Two-electron density-matrix bounds for bromoethylene (H₂CCHBr) with C1–C2 at 1.6 Å, (6e, 6o)

The model geometry is planar Cs, with these bond lengths in Å: C1–C2 1.33; C2–Br 1.88; C1–H1 1.09; C1–H2 1.09; C2–H3 1.09. Angles: Br–C2–C1 123°, H1–C1–C2 122°, H2–C1–C2 120°, H3–C2–C1 124°. Dihedral: H1–C1–C2–Br 0°. From there C1–C2 is set to 1.6 Å, the pieces moving rigidly. H is the Coulomb Hamiltonian of 6 electrons in the 6 natural orbitals of a ¹A′ CASSCF/cc-pVDZ solution, with 22 inner orbitals (17 a′, 5 a″) kept full. This finite model is defined by its integrals in double precision, and its lower bounds say nothing about the continuum.

Orbitals (Cs labels; main atomic weights):
1 (a′): σ(C1–H1); H1 1s 42%, C1 2p 34%
2 (a′): σ(C1–C2); C1 2p 39%, C2 2p 35%
3 (a″): π(C1–C2); C1 2p 49%, C2 2p 49%
4 (a″): π*(C1–C2); C1 2p 50%, C2 2p 47%
5 (a′): σ*(C1–C2); C1 2p 28%, C2 2p 25%, C1 2s 22%
6 (a′): σ*(C1–H1); H1 1s 53%, C1 2p 31%

The determinant Φ with occupations |222000⟩ lies at −2649.7727 hartree. E is H's lowest singlet eigenvalue, in millihartree (mEh) from there, and −E will be called the correlation energy. How closely does each positivity condition bound E, and what does it forbid?

Energy bounds are rounded outwards (lower ones down, upper ones up). The gaps and percentages that follow come from the printed numbers, and are rounded down where marked ≥.

⟨H⟩ is linear in the one- and two-electron density matrices (the moments), so its minimum under conditions that every state obeys is a lower bound, here certified in interval arithmetic. The minimizing moments are called the optimum. With annihilators a, occupations n = a†a and their total N, ⟨B†B⟩ ≥ 0 for any linear combination B of monomials aa (D), a†a† (Q) or a†a (G). For aaa (T1) or a†aa (T2), the three-electron terms cancel in ⟨B†B + BB†⟩ ≥ 0. The moments are spin-invariant, and obey the sum rules ⟨X(N − 6)⟩ = ⟨XS_z⟩ = 0 for X = 1 or a†a. So the 6 electrons form 6 singlet and 9 triplet pairs, as do the 6 holes. The 204 distinct moments fill blocks of these sizes.
operators | A′ | A″
D, Q, spin 0 | 13 | 8
D, Q, spin 1 | 7 | 8
G, spin 0 | 20 | 16
G, spin 1 | 20 | 16
T1, spin 1/2 | 36 | 34
T1, spin 3/2 | 8 | 12
T2, spin 1/2 | 112 | 104
T2, spin 3/2 | 44 | 46

H couples Φ by V = 149 mEh to a function with occupations |220200⟩ that lies Δ = 430 above it, so those two alone reach about Δ/2 − √(V² + Δ²/4) = −47. Full CI (95 ¹A′ functions) gives a state Ψ with the leading weights |222000⟩ 0.900, |220200⟩ 0.063, |211110⟩ 0.016, |202020⟩ 0.0067, |022002⟩ 0.0058, |121101⟩ 0.0018 and occupations 1.980, 1.964, 1.850, 0.150, 0.037, 0.019. Ψ proves E ≤ −103.389 and is numerically exact, so a lower bound's gap to that is its own slack. Among cheaper upper bounds, CISD (31 functions) gives −97.6, CISDT (64 functions) gives −97.8 and CISDTQ (89 functions) gives −103.315.

In the ladder, Pauli caps each spin orbital at one electron. An eigenvalue is the least value of a condition's mean square over B with coefficients of norm 1, and the last column has those below −10⁻⁵ of the next two conditions, at each optimum.
conditions | E ≥ | gap | gap over −E | seconds | eigenvalues
D | −2208 | 2104.611 | 2036% | 0.04 | Q −2.0, G −6.0
D+Pauli | −1437 | 1333.611 | 1290% | 0.04 | Q −1.0, G −3.5
DQ | −369 | 265.611 | 257% | 0.05 | G −0.90, T1 −0.23
DG | −113.50 | 10.111 | 9.8% | 0.07 | Q −0.038, T1 −0.037
DQG | −110.36 | 6.971 | 6.7% | 0.09 | T1 −0.0056, T2 −0.0090
DQG+T1 | −105.102 | 1.713 | 1.7% | 0.2 | T2 −0.0020
DQG+T2 | −103.729 | 0.340 | 0.33% | 0.6 | T1 −0.00001
DQG+T1+T2 | −103.726 | 0.337 | 0.33% | 0.7 | –

D alone lets orbital 1 [σ(C1–H1)] hold 2.96 electrons, and Pauli closes 37% of the D gap.

The D+Pauli optimum violates Q, for example on orbital 1 [σ(C1–H1)]. For B = a†₁↑a†₁↓, B†B = (1−n₁↑)(1−n₁↓) = 1 − n₁↑ − n₁↓ + n₁↑n₁↓ has the mean 0.008 in Ψ, but −0.923 in that optimum. In all, Q closes 80% of the D+Pauli gap. Imposing this inequality alone gives E ≥ −1121, or 30% of the gain from Q.

The DQ optimum violates G, for example on orbitals 2 [σ(C1–C2)], 3 [π(C1–C2)], 4 [π*(C1–C2)] and 5 [σ*(C1–C2)]. Take B₁ = a†₄↑a₃↑, B₂ = a†₃↓a₄↓ and B₃ = a†₂↑a₅↑.
rounded mean of | Ψ | DQ
B₁†B₁ = n₃↑(1−n₄↑) = n₃↑ − n₃↑n₄↑ | 0.922 | 0.894
B₂†B₂ = (1−n₃↓)n₄↓ = n₄↓ − n₃↓n₄↓ | 0.072 | 0.106
B₃†B₃ = (1−n₂↑)n₅↑ = n₅↑ − n₂↑n₅↑ | 0.015 | 0.105
B₁†B₂ = a†₃↑a₄↑a†₃↓a₄↓ = a†₃↑a†₃↓a₄↓a₄↑ | −0.243 | −0.322
B₁†B₃ = a†₃↑a₄↑a†₂↑a₅↑ = −a†₂↑a†₃↑a₅↑a₄↑ | 0.033 | 0.300
B₂†B₃ = a†₄↓a₃↓a†₂↑a₅↑ = −a†₂↑a†₄↓a₅↑a₃↓ | −0.011 | 0.000
For B = B₁ + 2B₂ − 2B₃, the last column gives ⟨B†B⟩ = 0.894 + 4×0.106 + 4×0.105 − 4×0.322 − 4×0.300 − 8×0.000 = −0.750, against 0.254 in Ψ. In all, G closes 97% of the DQ gap. Imposing this 3×3 block alone gives E ≥ −340, or 11% of the gain from G. All of G on these 4 orbitals gives E ≥ −223.0, or 56% of that gain.

The DG optimum violates Q, for example on orbitals 1 [σ(C1–H1)], 3 [π(C1–C2)] and 4 [π*(C1–C2)]. Take B₁ = a†₄↑a†₄↓, B₂ = a†₃↑a†₃↓ and B₃ = a†₁↑a†₁↓.
rounded mean of | Ψ | DG
B₁†B₁ = (1−n₄↑)(1−n₄↓) = 1 − n₄↑ − n₄↓ + n₄↑n₄↓ | 0.916 | 0.915
B₂†B₂ = (1−n₃↑)(1−n₃↓) = 1 − n₃↑ − n₃↓ + n₃↑n₃↓ | 0.065 | 0.075
B₃†B₃ = (1−n₁↑)(1−n₁↓) = 1 − n₁↑ − n₁↓ + n₁↑n₁↓ | 0.008 | 0.010
B₁†B₂ = a₄↓a₄↑a†₃↑a†₃↓ = a†₃↑a†₃↓a₄↓a₄↑ | −0.243 | −0.252
B₁†B₃ = a₄↓a₄↑a†₁↑a†₁↓ = a†₁↑a†₁↓a₄↓a₄↑ | −0.012 | −0.064
B₂†B₃ = a₃↓a₃↑a†₁↑a†₁↓ = a†₁↑a†₁↓a₃↓a₃↑ | 0.004 | −0.009
For B = B₁ + 3B₂ + 3B₃, the last column gives ⟨B†B⟩ = 0.915 + 9×0.075 + 9×0.010 − 6×0.252 − 6×0.064 − 18×0.009 = −0.378, against 0.115 in Ψ. In all, Q closes 31% of the DG gap. Imposing this 3×3 block alone gives E ≥ −113.00, or 16% of the gain from Q. All of Q on these 3 orbitals gives E ≥ −112.85, or 21% of that gain.

The DQG optimum violates T1, for example on orbitals 2 [σ(C1–C2)], 3 [π(C1–C2)], 4 [π*(C1–C2)] and 5 [σ*(C1–C2)]. Take B₁ = a₄↓a₄↑a₂↑ and B₂ = a₅↑a₄↑a₃↓ (braces are anticommutators).
rounded mean of | Ψ | DQG
{B₁†, B₁} = n₂↑n₄↑n₄↓ + (1−n₂↑)(1−n₄↑)(1−n₄↓) = 1 − n₂↑ − n₄↑ − n₄↓ + n₂↑n₄↑ + n₂↑n₄↓ + n₄↑n₄↓ | 0.0712 | 0.0810
{B₂†, B₂} = n₃↓n₄↑n₅↑ + (1−n₃↓)(1−n₄↑)(1−n₅↑) | 0.0030 | 0.0008
{B₁†, B₂} = [n₄↑ + (1−n₄↑)]a†₂↑a†₄↓a₅↑a₃↓ = a†₂↑a†₄↓a₅↑a₃↓ | 0.0114 | 0.0137
In the last column the cross term's size exceeds the Cauchy–Schwarz limit √(0.0810×0.0008) = 0.0080. For B = B₁ − 4B₂, ⟨B†B + BB†⟩ = 0.0810 + 16×0.0008 − 8×0.0137 = −0.0158, against 0.0280 in Ψ. In all, T1 closes 75% of the DQG gap. Imposing this 2×2 block alone gives E ≥ −110.30, or 1.1% of the gain from T1. All of T1 on these 4 orbitals gives E ≥ −109.43, or 18% of that gain.

The DQG optimum violates T2, for example on orbitals 2 [σ(C1–C2)], 3 [π(C1–C2)], 4 [π*(C1–C2)] and 5 [σ*(C1–C2)]. Take B₁ = a†₅↓a₄↓a₄↑ and B₂ = a†₂↓a₄↓a₃↑.
rounded mean of | Ψ | DQG
{B₁†, B₁} = n₄↑n₄↓(1−n₅↓) + (1−n₄↑)(1−n₄↓)n₅↓ = n₅↓ + n₄↑n₄↓ − n₄↑n₅↓ − n₄↓n₅↓ | 0.0720 | 0.0794
{B₂†, B₂} = (1−n₂↓)n₃↑n₄↓ + n₂↓(1−n₃↑)(1−n₄↓) | 0.0037 | 0.0005
{B₁†, B₂} = [n₄↓ + (1−n₄↓)]a†₂↓a†₄↑a₅↓a₃↑ = a†₂↓a†₄↑a₅↓a₃↑ | 0.0114 | 0.0137
In the last column the cross term's size exceeds the Cauchy–Schwarz limit √(0.0794×0.0005) = 0.0063. For B = B₁ − 4B₂, ⟨B†B + BB†⟩ = 0.0794 + 16×0.0005 − 8×0.0137 = −0.0222, against 0.0400 in Ψ. In all, T2 closes 95% of the DQG gap. Imposing this 2×2 block alone gives E ≥ −110.26, or 1.5% of the gain from T2. All of T2 on these 4 orbitals gives E ≥ −109.06, or 20% of that gain.

The DQG+T1 optimum violates T2, for example on orbitals 2 [σ(C1–C2)], 4 [π*(C1–C2)], 5 [σ*(C1–C2)] and 6 [σ*(C1–H1)]. Take B₁ = a†₂↓a₅↑a₂↑, B₂ = a†₄↓a₅↑a₄↑ and B₃ = a†₆↓a₆↑a₅↑.
rounded mean of | Ψ | DQG+T1
{B₁†, B₁} = n₂↑(1−n₂↓)n₅↑ + (1−n₂↑)n₂↓(1−n₅↑) = n₂↓ − n₂↑n₂↓ + n₂↑n₅↑ − n₂↓n₅↑ | 0.00405 | 0.00375
{B₂†, B₂} = n₄↑(1−n₄↓)n₅↑ + (1−n₄↑)n₄↓(1−n₅↑) | 0.00338 | 0.00362
{B₃†, B₃} = n₅↑n₆↑(1−n₆↓) + (1−n₅↑)(1−n₆↑)n₆↓ | 0.00135 | 0.00138
{B₁†, B₂} = [n₅↑ + (1−n₅↑)]a†₂↑a†₄↓a₄↑a₂↓ = a†₂↑a†₄↓a₄↑a₂↓ | 0.00276 | 0.00304
{B₁†, B₃} = −[n₅↑ + (1−n₅↑)]a†₂↑a†₆↓a₆↑a₂↓ = −a†₂↑a†₆↓a₆↑a₂↓ | 0.00008 | −0.00018
{B₂†, B₃} = −[n₅↑ + (1−n₅↑)]a†₄↑a†₆↓a₆↑a₄↓ = −a†₄↑a†₆↓a₆↑a₄↓ | 0.00097 | 0.00136
For B = B₁ − B₂ + B₃, the last column gives ⟨B†B + BB†⟩ = 0.00375 + 0.00362 + 0.00138 − 2×0.00304 − 2×0.00018 − 2×0.00136 = −0.00041, against 0.00148 in Ψ. In all, T2 closes 80% of the DQG+T1 gap. Imposing this 3×3 block alone gives E ≥ −105.092, or 0.7% of the gain from T2. All of T2 on these 4 orbitals gives E ≥ −105.001, or 7.3% of that gain.

The optima's moments, here and above, are uncertified. In this selection, n with no arrow counts both spins, and S is an orbital's spin.
rounded mean of | Ψ | DQG+T1+T2 | DQG+T1 | DQG | DQ
n₁ | 1.980 | 1.980 | 1.979 | 1.977 | 1.873
n₂ | 1.964 | 1.963 | 1.962 | 1.961 | 1.789
n₃ | 1.850 | 1.850 | 1.850 | 1.836 | 1.789
n₄ | 0.150 | 0.149 | 0.150 | 0.162 | 0.211
n₅ | 0.037 | 0.038 | 0.040 | 0.041 | 0.210
n₆ | 0.019 | 0.019 | 0.019 | 0.022 | 0.129
a†₄↑a†₄↓a₃↓a₃↑ | −0.243 | −0.242 | −0.243 | −0.253 | −0.322
a†₅↑a†₅↓a₂↓a₂↑ | −0.088 | −0.089 | −0.090 | −0.096 | −0.238
a†₆↑a†₆↓a₁↓a₁↑ | −0.080 | −0.080 | −0.080 | −0.087 | −0.172
S₄·S₅ | −0.009 | −0.010 | −0.010 | −0.011 | 0.002
S₂·S₃ | −0.009 | −0.009 | −0.010 | −0.010 | 0.002

So −103.726 ≤ E ≤ −103.389. CISD provably holds at least 97.6/110.36 ≥ 88.4% of the correlation energy by DQG, and 97.6/103.726 ≥ 94.0% by DQG+T1+T2.